Ground-state phase diagram of the Ising model on the maple-leaf lattice

The infinite maple-leaf lattice consists of the integer points (x, y) with x + 3y not divisible by 7, with metric R² = x² + xy + y². Each site has a spin σ = ±1, and H = Σ J σᵢσⱼ, counting each pair once, with couplings labelled by symmetry class.

class | R² | example | pairs per site
1 | 1 | (1,0) to (2,0) | 1
1′ | 1 | (1,0) to (0,1) | 1
1″ | 1 | (0,1) to (1,1) | 1/2
2 | 3 | (−1,0) to (0,1) | 1

Bound the ground-state energy per site, E₀, for all real J₁, J₁′, J₁″ and J₂.

With spatial averages C = ⟨σᵢσⱼ⟩, the energy per site is E = J₁C₁ + J₁′C₁′ + (1/2)J₁″C₁″ + J₂C₂. An inequality that holds in every state of a small cluster can be averaged over all the cluster's symmetry images. That makes it a linear constraint on these moments in any configuration, periodic or not. Below, a, b, c, … are the values on a cluster's sites, in order, and brackets give the classes of their pairs.

On the equilateral triangle a (1,0), b (0,1), c (1,1) [ac in class 1; ab in 1′; bc in 1″], ⟨(b+c−a)²⟩ = 3 − 2C₁ − 2C₁′ + 2C₁″ ≥ 1, as the sum is odd, so L₁ = 1 − C₁ − C₁′ + C₁″ ≥ 0.
On the sites of L₁, (a+b−c)² ≥ 1 gives L₂ = 1 − C₁ + C₁′ − C₁″ ≥ 0.
On the triangle a (1,0), b (−1,1), c (0,1) [ac, bc in 1′; ab in 2], (a+b−c)² ≥ 1 gives L₃ = 1 − 2C₁′ + C₂ ≥ 0.
On (1,−1), (−1,0), (0,1) [all pairs in class 2], (a+b+c)² ≥ 1 gives L₄ = 1 + 3C₂ ≥ 0.
On the sites of L₃, (a+b+c)² ≥ 1 gives L₅ = 1 + 2C₁′ + C₂ ≥ 0.
On the sites of L₁, (a−b+c)² ≥ 1 gives L₆ = 1 + C₁ − C₁′ − C₁″ ≥ 0.
On the sites of L₁, (a+b+c)² ≥ 1 gives L₇ = 1 + C₁ + C₁′ + C₁″ ≥ 0.
On (1,0), (2,0), (1,1) [all pairs in class 1], (a+b+c)² ≥ 1 gives L₈ = 1 + 3C₁ ≥ 0.

These, with the obvious 1 − C₂ ≥ 0, enclose a polytope with 14 vertices. As E is linear, its least value at a vertex bounds E₀ from below.

vertex | k with Lₖ = 0 | C₁ | C₁′ | C₁″ | C₂ | E
I | 1, 2, 3, 6 | 1 | 1 | 1 | 1 | (2J₁ + 2J₁′ + J₁″ + 2J₂)/2
II | 1, 2, 5, 7 | 1 | −1 | −1 | 1 | (2J₁ − 2J₁′ − J₁″ + 2J₂)/2
III | 1, 3, 4, 7, 8 | −1/3 | 1/3 | −1 | −1/3 | (2J₁′ − 2J₁ − 3J₁″ − 2J₂)/6
IV | 2, 4, 5, 6, 8 | −1/3 | −1/3 | 1 | −1/3 | (3J₁″ − 2J₁ − 2J₁′ − 2J₂)/6
V | 1, 2, 3, 4 | 1 | 1/3 | 1/3 | −1/3 | (6J₁ + 2J₁′ + J₁″ − 2J₂)/6
VI | 1, 2, 4, 5 | 1 | −1/3 | −1/3 | −1/3 | (6J₁ − 2J₁′ − J₁″ − 2J₂)/6
VII | 2, 3, 4, 6 | 1/3 | 1/3 | 1 | −1/3 | (2J₁ + 2J₁′ + 3J₁″ − 2J₂)/6
VIII | 1, 4, 5, 7 | 1/3 | −1/3 | −1 | −1/3 | (2J₁ − 2J₁′ − 3J₁″ − 2J₂)/6
IX | 1, 3, 6, 8 | −1/3 | 1 | −1/3 | 1 | (6J₁′ + 6J₂ − 2J₁ − J₁″)/6
X | 3, 4, 6, 8 | −1/3 | 1/3 | 1/3 | −1/3 | (2J₁′ + J₁″ − 2J₁ − 2J₂)/6
XI | 4, 5, 7, 8 | −1/3 | −1/3 | −1/3 | −1/3 | (−2J₁ − 2J₁′ − J₁″ − 2J₂)/6
XII | 2, 5, 7, 8 | −1/3 | −1 | 1/3 | 1 | (J₁″ + 6J₂ − 2J₁ − 6J₁′)/6
XIII | 1, 7, 8 | −1/3 | 1/3 | −1 | 1 | (2J₁′ + 6J₂ − 2J₁ − 3J₁″)/6
XIV | 2, 6, 8 | −1/3 | −1/3 | 1 | 1 | (3J₁″ + 6J₂ − 2J₁ − 2J₁′)/6

Periodic structures realize these:
I: σ = +1 everywhere.
II: σ = −1 only where 2x − y ≡ 1, 2, 4 mod 7 (6-site cell).
III: σ = −1 only where 2x − y ≡ 1, 3, 5 mod 7 (6-site cell).
IV: σ = −1 only where 2x − y ≡ 1, 6 mod 7 (6-site cell).
V: σ = −1 only where 2x − y ≡ 1, 2, 3, 4, 5, 6 mod 14 (12-site cell).
VI: σ = −1 only where 2x − y ≡ 1, 2, 4, 10, 12, 13 mod 14 (12-site cell).
VII: σ = +1 only where 2x − y ≡ 2, 3, 4, 5 mod 14 (12-site cell).
VIII: σ = −1 only where 2x − y ≡ 2, 4, 6, 10, 12, 13 mod 14 (12-site cell).
IX: σ = −1 only where 2x − y ≡ 1, 2, 3, 11, 12, 13 mod 14 (12-site cell).
X: σ = −1 only where 2x − y ≡ 1, 2, 3, 5, 8, 13 mod 14 (12-site cell).
XI: σ = −1 only where 2x − y ≡ 2, 4, 6, 10, 11, 12 mod 14 (12-site cell).
XII: σ = −1 only where 2x − y ≡ 1, 2, 5, 6, 10, 11 mod 14 (12-site cell).
XIII: σ = −1 only where x − 4y ≡ 1, 2, 4, 5, 8, 11, 16, 17, 20 mod 21 (18-site cell).
XIV: σ = +1 only where x − 4y ≡ 1, 3, 4, 6, 12, 16 mod 21 (18-site cell).

As all 14 are realized, the bound is always exact. A realized vertex is a ground state wherever no adjacent vertex (in brackets) is lower, for example:
XII: 2J₁ ≥ J₁″ (II), 2J₁′ + J₁″ ≥ 4J₂ (IV), 2J₁′ ≥ J₁″ + 4J₂ (XI), 2J₁′ ≥ J₁″ (XIII), 2J₁′ + J₁″ ≥ 0 (XIV).
XIII: J₁ ≥ J₁′ (II), J₂ ≤ 0 (III), 2J₁′ + J₁″ ≥ 0 (IX), J₁″ ≥ 2J₁′ (XII).
XIV: J₁ + J₁′ ≥ 0 (I), J₂ ≤ 0 (IV), 2J₁′ ≥ J₁″ (IX), 2J₁′ + J₁″ ≤ 0 (XII).

The last table starts from the box in which each moment has its own range, and admits the Lₖ by cluster size. It counts the region's vertices and those that a structure realizes. The searches whose results were kept took 0.3 s.

inequalities | vertices | realized | relative volume
none | 16 | 2 | 7.36
up to 3 sites | 14 | 14 | 1.00